The hyperfine ground state of an organic radical with 19 nuclei

A spin 1/2, S₁, has H = Σ A S₁·I (model values, MHz) with 1 × ³¹P (I = 1/2, A = 30), 4 × ¹H (I = 1/2, A = 12), 1 × ¹H (I = 1/2, A = 8), 6 × ²H (I = 1, A = 6), 1 × ²H (I = 1, A = 5) and 6 × ²H (I = 1, A = 2). Bound the lowest energy E₀.

Bounds are rounded outwards (lower ones down, upper ones up), term by term in the sums for δ. Errors come from the printed bounds.

E₀ is at least the sum of the minima of H's parts, and for spins a ≤ b a dot product lies between −a(b+1) and ab. Nucleus by nucleus, E₀ ≥ −30×(1/2)×(1/2 + 1) − 4×12×(1/2)×(1/2 + 1) − 8×(1/2)×(1/2 + 1) − 6×6×(1/2)×(1 + 1) − 5×(1/2)×(1 + 1) − 6×2×(1/2)×(1 + 1) = −117.5.

Call the groups' total spins S₂ to S₇. A star of bonds has no sign problem, so by Perron–Frobenius the ground state has each at its largest size, K = 1/2 for S₂, 4×1/2 = 2 for S₃, 1/2 for S₄, 6×1 = 6 for S₅, 1 for S₆ and 6×1 = 6 for S₇. Lieb–Mattis gives its total spin, S = |1/2 + 2 + 1/2 + 6 + 1 + 6 − 1/2| = 31/2. The collinear state gives E₀ ≤ −(1/2)×(30×1/2 + 12×2 + 8×1/2 + 6×6 + 5×1 + 2×6) = −48, and group by group E₀ ≥ −30×(1/2)×(1/2 + 1) − 12×(1/2)×(2 + 1) − 8×(1/2)×(1/2 + 1) − 6×(1/2)×(6 + 1) − 5×(1/2)×(1 + 1) − 2×(1/2)×(6 + 1) = −79.5.

Slice the couplings into nested layers, each with one coupling to a sum of spins S(…):
  18 S₁·S₂ ≥ −18×(1/2)×(1/2 + 1) = −13.5
  4 S₁·S(2,3) ≥ −4×(1/2)×(5/2 + 1) = −7
  2 S₁·S(2,3,4) ≥ −2×(1/2)×(3 + 1) = −4
  S₁·S(2,3,4,5) ≥ −1×(1/2)×(9 + 1) = −5
  3 S₁·S(2…6) ≥ −3×(1/2)×(10 + 1) = −16.5
  2 S₁·S(2…7) ≥ −2×(1/2)×(16 + 1) = −17
So E₀ ≥ −63.

For spin 1/2 and A > 0 the ground state has every group up and the central spin down, mixed with single flip-flops. Its energy is −ΣAK/2 − δ, where the secular equation reads δ = Σ A²K/(2ΣAK + 2δ − A). Here 2ΣAK = 192 and A²K = 30²×1/2 = 450, 12²×2 = 288, 8²×1/2 = 32, 6²×6 = 216, 5²×1 = 25, 2²×6 = 24. The right side falls with δ, so upper and lower bounds alternate, starting from half the largest A:
  δ ≤ 15 gives δ ≥ 450/192 + 288/210 + 32/214 + 216/216 + 25/217 + 24/220 ≥ 2.343 + 1.371 + 0.149 + 1 + 0.115 + 0.109 = 5.087
  δ ≥ 5.087 gives δ ≤ 450/172.174 + 288/190.174 + 32/194.174 + 216/196.174 + 25/197.174 + 24/200.174 ≤ 2.614 + 1.515 + 0.165 + 1.102 + 0.127 + 0.12 = 5.643
  δ ≤ 5.643 gives δ ≥ 450/173.286 + 288/191.286 + 32/195.286 + 216/197.286 + 25/198.286 + 24/201.286 ≥ 2.5968 + 1.5055 + 0.1638 + 1.0948 + 0.126 + 0.1192 = 5.6061
  δ ≥ 5.6061 gives δ ≤ 450/173.2122 + 288/191.2122 + 32/195.2122 + 216/197.2122 + 25/198.2122 + 24/201.2122 ≤ 2.598 + 1.5062 + 0.164 + 1.0953 + 0.1262 + 0.1193 = 5.609
So E₀ ≥ −(192/4 + 5.609) = −53.609, and E₀ ≤ −53.6061.

From above, couple spins of sizes a and b to c (a ⊗ b → c), step by step. In a coupled state Sᵢ acts as gᵢS(X) (projection theorem), with g = 1 at first. Joining X to Y adds the energy G times the product S(X)·S(Y), where G = Σ A gᵢgⱼ over the bonds between them:
  Align S(2…6) to 10: g = 1/20 for spin 1/2, 1/10 for spin 1, 1/5 for spin 2 and 3/5 for spin 6.
  S₁ with S(2…6), 1/2 ⊗ 10 → 19/2: product (99.75 − 0.75 − 110)/2 = −5.5, G = 30×(1/20) + 12×(1/5) + 8×(1/20) + 6×(3/5) + 5×(1/10) = 8.4, energy −46.2; g scales by (0.75 − 5.5)/99.75 = −1/21 and 22/21.
  S(1…6) with S₇, 19/2 ⊗ 6 → 31/2: product (255.75 − 99.75 − 42)/2 = 57, G = 2×(−1/21) = −2/21, energy −38/7.
So E₀ ≤ −46.2 − 38/7 = −1807/35, with S = 31/2.

Diagonalizing 7 states certifies −53.6086 ≤ E₀ ≤ −53.6085 MHz. Measured from the upper end, and relative to the 5.6085 that it gains below the collinear state, the errors are 1139% for nuclei, 462% for groups, 167% for layers, <0.01% for δ's lower bound on E₀ and 35% for the coupled state. At total Sᶻ = 31/2, ⟨Sᶻ⟩ ≈ −0.443 for S₁, 0.472 for S₂, 1.985 for S₃, 0.498 for S₄, 5.990 for S₅, 0.999 for S₆ and 5.999 for S₇.